One electron in H₅⁴⁺, with neighbouring nuclei 1.2 bohr apart

Nuclei of charges 1, 1, 1, 1 and 1 are fixed in that order on a line, 1.2 bohr apart. In atomic units and in the continuum, an electron has h = −∇²/2 − Σ Zₖ/rₖ. Bound its lowest level E.

Final and intermediate bounds are rounded outwards (lower ones down, upper ones up), with their coefficients and those of P rounded in the safe direction. Gaps come from the printed bounds.

1. The united atom. With kinetic shares 1/5, 1/5, 1/5, 1/5, 1/5, h is an average of atoms of charge 5, so E ≥ −5²/2 = −12.5.

2. One function on each nucleus. With K = (κ² − ∇²)/2, each 1/rₖ is K/κ on e^(−κrₖ) and at most K/(2κ) on its K-orthogonal complement (Coulomb Sturmians). In K's inner product their normalized overlap is S = (1 + κd)e^(−κd) at distance d. So h's nth level is at least −κ²/2 if Σ Zₖ + λₙ ≤ 2κ, where λₙ is the nth largest eigenvalue of SₖₗZₗ.
At κ = 3.11, S is at most 0.1134 (d = 1.2), 0.0049 (d = 2.4), 0.0002 (d = 3.6) and 0.0001 (d = 4.8), and λ₁ is at most the largest row sum with the weights 0.51, 0.87, 1, 0.87, 0.51:
nuclei 1 and 5: 1 + (0.87·0.1134 + 0.0049 + 0.87·0.0002 + 0.51·0.0001)/0.51 ≤ 1.204
nuclei 2 and 4: 1 + (1.51·0.1134 + 0.87·0.0049 + 0.51·0.0002)/0.87 ≤ 1.202
nucleus 3: 1 + 1.74·0.1134 + 1.02·0.0049 ≤ 1.203
As 5 + 1.204 ≤ 2·3.11, E ≥ −3.11²/2 ≥ −4.837.

3. Sharing between pairs of nuclei. Take a charge 1/2 from each end of 1–3, 3–5, a charge 1/2 from each end of 1–4, 2–5 and a charge 1/2 from each end of 2–4, and share the kinetic energy in proportion to charge. That makes h an average of diatomics h′ with charges 5/2 and 5/2. Let R be a diatomic's length, and r₁ and r₂ the distances to its ends. Put ξ = (r₁ + r₂)/R, η = (r₂ − r₁)/R, x = η² and ψ = (ξ + c)^σ·e^(−pξ)P(x), with σ = 5R/(2p) − 1. Then h′ψ/ψ + 2p²/R² = (GP/P − f)/(2r₁r₂), where y = 1/(ξ + c),
f = σ[2pc + σ + 1 − 2(p(c² − 1) + cσ)y + (σ − 1)(c² − 1)y²] and GP = (1 − x)(p²P − 2P′ − 4xP″) + 4xP′.
By Barta's inequality, P > 0 and GP ≥ P·max f prove that h′ is at least −2p²/R². P comes from the power series, and a polynomial is nonnegative on [0, 1] if its coefficients' running sums are.
R = 2.4, p = 3.5: σ = 12/7 − 1 ≈ 0.71429, and c = 0.9 gives f ≤ 5.725 + 0.032y + 0.039y² ≤ 5.753 for 0 < y ≤ 1/1.9. P = 1 + 3.248x + 2.361x² + 0.759x³ + 0.141x⁴ has GP − 5.753P = 0.001 + 0.008256x + 0.001417x² − 0.009027x³ + 1.770327x⁴ − 1.72725x⁵, with running sums 0.001, 0.009256, 0.010673, 0.001646, 1.771973, 0.044723. So h′ ≥ −2·3.5²/2.4² ≥ −4.254.
R = 3.6, p = 4.99: σ = 18/9.98 − 1 ≈ 0.80361, and c = 0.92 gives f ≤ 8.828 + 0.044y + 0.025y² ≤ 8.858 for 0 < y ≤ 1/1.92. P = 1 + 8.021x + 12.65x² + 8.543x³ + 3.23x⁴ + 0.796x⁵ has GP − 8.858P = 0.0001 + 0.0995841x − 0.0811371x² − 0.0126047x³ + 0.0144287x⁴ + 19.9021886x⁵ − 19.8204796x⁶, with running sums 0.0001, 0.0996841, 0.018547, 0.0059423, 0.020371, 19.9225596, 0.10208. So h′ ≥ −2·4.99²/3.6² ≥ −3.843.
R = 2.4, p = 3.5: σ = 12/7 − 1 ≈ 0.71429, and c = 0.9 gives f ≤ 5.725 + 0.032y + 0.039y² ≤ 5.753 for 0 < y ≤ 1/1.9. P = 1 + 3.248x + 2.361x² + 0.759x³ + 0.141x⁴ has GP − 5.753P = 0.001 + 0.008256x + 0.001417x² − 0.009027x³ + 1.770327x⁴ − 1.72725x⁵, with running sums 0.001, 0.009256, 0.010673, 0.001646, 1.771973, 0.044723. So h′ ≥ −2·3.5²/2.4² ≥ −4.254.
Hence E ≥ −0.4·4.254 − 0.4·3.843 − 0.2·4.254 ≥ −4.090.

4. A trial state. Put (1 + s)e^(−s) at nucleus 3, with s = 2r. Its kinetic energy is (3/14)·2², and its potential is 2·v(s), with v = 1/s − (1/s + 19/14 + 5s/7 + s²/7)e^(−2s).
Charge 1 at the centre: v = 9/14.
Charge 2 at distance 1.2: s = 2.4 and v ≥ 0.38118.
Charge 2 at distance 2.4: s = 4.8 and v ≥ 0.20777.
So E ≤ (3/14)·2² − 2·(9/14 + 2·0.38118 + 2·0.20777) ≤ −2.784.

Result: −4.090 ≤ E ≤ −2.784. Relative to the trial state's total binding, 2.784, the gaps are 349% (united atom), 73.7% (Sturmians) and 46.9% (pairs of nuclei). A Gaussian basis gives −2.950 (uncertified), 1.14 above the lower bound and 0.166 below the upper. The nuclei repel by 4/1.2 + 3/2.4 + 2/3.6 + 1/4.8 ≥ 5.347, so the total is at least 1.257, above the −1/2 of separated nuclei.

Second case. Nuclei of charges 1, 1, 1, 1 and 1 are fixed in that order on a line, 1.65 bohr apart.

1. The united atom. As in the last case.

2. One function on each nucleus.
At κ = 3.04, S is at most 0.0399 (d = 1.65), 0.0005 (d = 3.3), 0.0001 (d = 4.95) and 0.0001 (d = 6.6), and λ₁ is at most the largest row sum with the weights 0.5, 0.87, 1, 0.87, 0.5:
nuclei 1 and 5: 1 + (0.87·0.0399 + 0.0005 + 0.87·0.0001 + 0.5·0.0001)/0.5 ≤ 1.071
nuclei 2 and 4: 1 + (1.5·0.0399 + 0.87·0.0005 + 0.5·0.0001)/0.87 ≤ 1.070
nucleus 3: 1 + 1.74·0.0399 + 0.0005 ≤ 1.070
As 5 + 1.071 ≤ 2·3.04, E ≥ −3.04²/2 ≥ −4.621.

3. A ball around each nucleus. For any vector field F, −∇² ≥ div F − F². Take F outward, of size Z(1 − x²) with x = r/a, in disjoint balls of radius a, and zero outside. In a ball that leaves the potential −W, with W ≤ Z²(1 − x²)²/2 + 2Zx/a + Σ Zₖ/(dₖ − ax), summed over the other nuclei at distances dₖ. That sum is convex, so it lies below its chord. The resulting quartic is convex for x ≥ 0.6, and below that x² − x⁴/2 ≥ 0.82x². Outside the balls the attraction is harmonic, so it peaks on a surface, where it's below W. Hence E ≥ −max W.
Nuclei 1 and 5, a = 0.825: the chord runs from 1/1.65 + 1/3.3 + 1/4.95 + 1/6.6 ≤ 1.263 to 1/0.825 + 1/2.475 + 1/4.125 + 1/5.775 ≤ 2.032, so
W ≤ 1.763 + 3.194x − x² + x⁴/2 ≤ max(1.763 + 0.6·3.194 − 0.36·0.82, 4.457) = 4.457.
Nuclei 2 and 4, a = 0.825: the chord runs from 2/1.65 + 1/3.3 + 1/4.95 ≤ 1.718 to 2/0.825 + 1/2.475 + 1/4.125 ≤ 3.071, so
W ≤ 2.218 + 3.778x − x² + x⁴/2 ≤ max(2.218 + 0.6·3.778 − 0.36·0.82, 5.496) = 5.496.
Nucleus 3, a = 0.825: the chord runs from 2/1.65 + 2/3.3 ≤ 1.819 to 2/0.825 + 2/2.475 ≤ 3.233, so
W ≤ 2.319 + 3.839x − x² + x⁴/2 ≤ max(2.319 + 0.6·3.839 − 0.36·0.82, 5.658) = 5.658.
So E ≥ −5.658.

4. A trial state. Put (2 + s)e^(−s) at nucleus 3, with s = 1.6r. Its kinetic energy is (7/26)·1.6², and its potential is 1.6·v(s), with v = 1/s − (1/s + 33/26 + 7s/13 + s²/13)e^(−2s).
Charge 1 at the centre: v = 19/26.
Charge 2 at distance 1.65: s = 2.64 and v ≥ 0.36042.
Charge 2 at distance 3.3: s = 5.28 and v ≥ 0.18922.
So E ≤ (7/26)·1.6² − 1.6·(19/26 + 2·0.36042 + 2·0.18922) ≤ −2.238.

Result: −4.621 ≤ E ≤ −2.238. Relative to the trial state's total binding, 2.238, the gaps are 459% (united atom), 106% (Sturmians) and 153% (balls). A Gaussian basis gives −2.369 (uncertified). The nuclei repel by 4/1.65 + 3/3.3 + 2/4.95 + 1/6.6 ≥ 3.888, so the total is at least −0.733, which doesn't exclude binding below −1/2.

Third case. Nuclei of charges 1, 1, 1, 1 and 1 are fixed in that order on a line, 3 bohr apart.

1. The united atom. As in the last case.

2. One function on each nucleus.
At κ = 3.01, S is at most 0.0013 (d = 3), 0.0001 (d = 6), 0.0001 (d = 9) and 0.0001 (d = 12), and λ₁ is at most the largest row sum with the weights 0.5, 0.87, 1, 0.87, 0.5:
nuclei 1 and 5: 1 + (0.87·0.0013 + 0.0001 + 0.87·0.0001 + 0.5·0.0001)/0.5 ≤ 1.003
nuclei 2 and 4: 1 + (1.5·0.0013 + 0.87·0.0001 + 0.5·0.0001)/0.87 ≤ 1.003
nucleus 3: 1 + 1.74·0.0013 + 0.0001 ≤ 1.003
As 5 + 1.003 ≤ 2·3.01, E ≥ −3.01²/2 ≥ −4.531.

3. A ball around each nucleus.
Nuclei 1 and 5, a = 1.5: the chord runs from 1/3 + 1/6 + 1/9 + 1/12 ≤ 0.6945 to 1/1.5 + 1/4.5 + 1/7.5 + 1/10.5 ≤ 1.118, so
W ≤ 1.1945 + 1.757x − x² + x⁴/2 ≤ max(1.1945 + 0.6·1.757 − 0.36·0.82, 2.4515) ≤ 2.452.
Nuclei 2 and 4, a = 1.5: the chord runs from 2/3 + 1/6 + 1/9 ≤ 0.9445 to 2/1.5 + 1/4.5 + 1/7.5 ≤ 1.689, so
W ≤ 1.4445 + 2.078x − x² + x⁴/2 ≤ max(1.4445 + 0.6·2.078 − 0.36·0.82, 3.0225) ≤ 3.023.
Nucleus 3, a = 1.5: the chord runs from 2/3 + 2/6 = 1 to 2/1.5 + 2/4.5 ≤ 1.778, so
W ≤ 1.5 + 2.112x − x² + x⁴/2 ≤ max(1.5 + 0.6·2.112 − 0.36·0.82, 3.112) = 3.112.
So E ≥ −3.112.

4. A trial state. Put e^(−s) at nucleus 3, with s = r. Its kinetic energy is (1/2)·1², and its potential is 1·v(s), with v = 1/s − (1/s + 1)e^(−2s).
Charge 1 at the centre: v = 1.
Charge 2 at distance 3: s = 3 and v ≥ 0.33002.
Charge 2 at distance 6: s = 6 and v ≥ 0.16665.
So E ≤ (1/2)·1² − (1 + 2·0.33002 + 2·0.16665) ≤ −1.493.

Result: −3.112 ≤ E ≤ −1.493. Relative to the trial state's total binding, 1.493, the gaps are 737% (united atom), 203% (Sturmians) and 108% (balls). A Gaussian basis gives −1.556 (uncertified). The nuclei repel by 4/3 + 3/6 + 2/9 + 1/12 ≥ 2.138, so the total is at least −0.974, which doesn't exclude binding below −1/2.